Bose–Bose mixture on the triangular tube at filling 1/2 + 1/2

Each site of the infinite triangular tube (three legs, joined by a triangle of rungs at every step) holds any number of bosons a and b, with n = n_a + n_b. A site has 2 leg bonds and 2 rung bonds.
H = −Σ_leg K_ij − ½ Σ_rung K_ij + Σ u_i, with K_ij = a_i†a_j + ½b_i†b_j + h.c. and u = 8n_a(n_a − 1) + 16n_b(n_b − 1) + 8n_a n_b.
Bound e, the lowest energy per site at mean density ⟨n_a⟩ = 1/2 and ⟨n_b⟩ = 1/2.

Bounds and percentage ranges are rounded outwards (lower ends down, upper ends up). Gaps and other percentages come from the printed numbers.

Anderson's bound writes H as a sum of overlapping cluster Hamiltonians h, each at least its lowest level. A chemical potential handles the density: replacing u by v = u − n_b shifts e by −0.5. Each h conserves N = Σ n, so small N can be diagonalized (levels at or near the minimum are rounded down, to certified floors). For the tail of large N, h is bounded by a sum of one-site floors, since K_ij ≤ κ_i + κ_j with κ = n_a + ½n_b, and minimizing over the composition gives u ≥ 7n² − 8n_a − 16n_b. Of the coefficients of n_a and n_b, the lower is used for n.
A leg bond has h = −K₁₂ + (1/3)(v₁ + v₂). On |a, b⟩, |ab, 0⟩ (symmetrized) it is [−1/3, −3/2; −3/2, 7/3]. For N = 0…4 the lowest levels, with their (N_a, N_b), are 0, −1 (1, 0), −1.007 (1, 1), 0.902 (1, 2), 3.905 (2, 2). For whole n the floor is (7/3)n² − (37/6)n ≥ 5n − 13 on each end, so h ≥ 5N − 26, which is at least −1 from N = 5 on.
A rung bond has 1/2 times the h of a leg bond.
So e ≥ 0.5 − 1.007 − 0.5035 ≥ −1.011.

Trial states bound e from above. The best Gutzwiller product of one-site states that was found has probabilities P(0), P(1), … ≈ 0.065, 0.870, 0.064, 0.001, <0.001, … with |⟨a⟩| = 0.41 and |⟨b⟩| = 0.34. From its unrounded amplitudes, on-site energy 0.595 and hopping −0.6879 give e ≤ −0.092. Products of clusters of 2 sites, holding 1/2 of the leg bonds, give −0.155. Matrix-product states of bond dimension 2, 4, 8 and 12 give −0.157, −0.212, −0.273 and −0.287.

In the table, a cluster's bonds first have equal weights within a class, each with its share of its ends. Then each u, n_a, n_b and bond gets its own weight. The chemical potential is optimized for every entry. Sectors up to the listed N (lower for a row's smaller clusters) are certified one by one, on symmetric states, which hold the lowest level by Perron–Frobenius. A star is all the bonds at one site. A star's rim is the bonds among its tips. An asterisk means that the tail's floor is reached, so a higher N could do better. Gaps from the reweighted bounds to −0.287 are relative to T = 0.645, the size of the hopping energy in the matrix-product state.
clusters | sites | N ≤ | states in the largest sector | e ≥ (equal) | e ≥ (reweighted) | gap | seconds
bonds | 2, 2 | 18 | 50 | −1.011 | −1.011 | 112% | 1
pairs of adjacent bonds of one class | 3, 3 | 10 | 225 | −0.678 | −0.645 | 56% | 2
triangles + leg bonds | 3, 2 | 8 | 42 | −0.882 | −0.882 | 92% | 0.3
4-rings | 4 | 10 | 784 | −0.623 | −0.623 | 52% | 0.8
stars | 5 | 13 | 19100 | −0.672* | −0.506* | 34% | 33
stars with their rims | 5 | 13 | 19100 | −0.540* | −0.503* | 33% | 36

For the stars with their rims, leaving the weights of n, of u or of the bonds unoptimized gives −0.522, −0.510 or −0.521. With all weights free, also making equivalent sites agree on every P(n) up to n = 4 gives −0.447. Thus −0.447 ≤ e ≤ −0.287, and the Gutzwiller bound is too high by 30% to 56% of T.

With the hopping scaled by s, using reweighted 4-rings:
s | e ≥ | Gutzwiller e ≤
1/4 | −0.041 | 0.000
1/2 | −0.161 | 0.000
3/4 | −0.357 | 0.000
5/4 | −0.947 | −0.315
3/2 | −1.315 | −0.607
2 | −2.146 | −1.311
As e is concave in s, the true hopping energy at s = 1 is at least (−2.146 + 0.287)/1 = −1.859 and at most (−0.287 + 0.041)/0.75 = −0.328.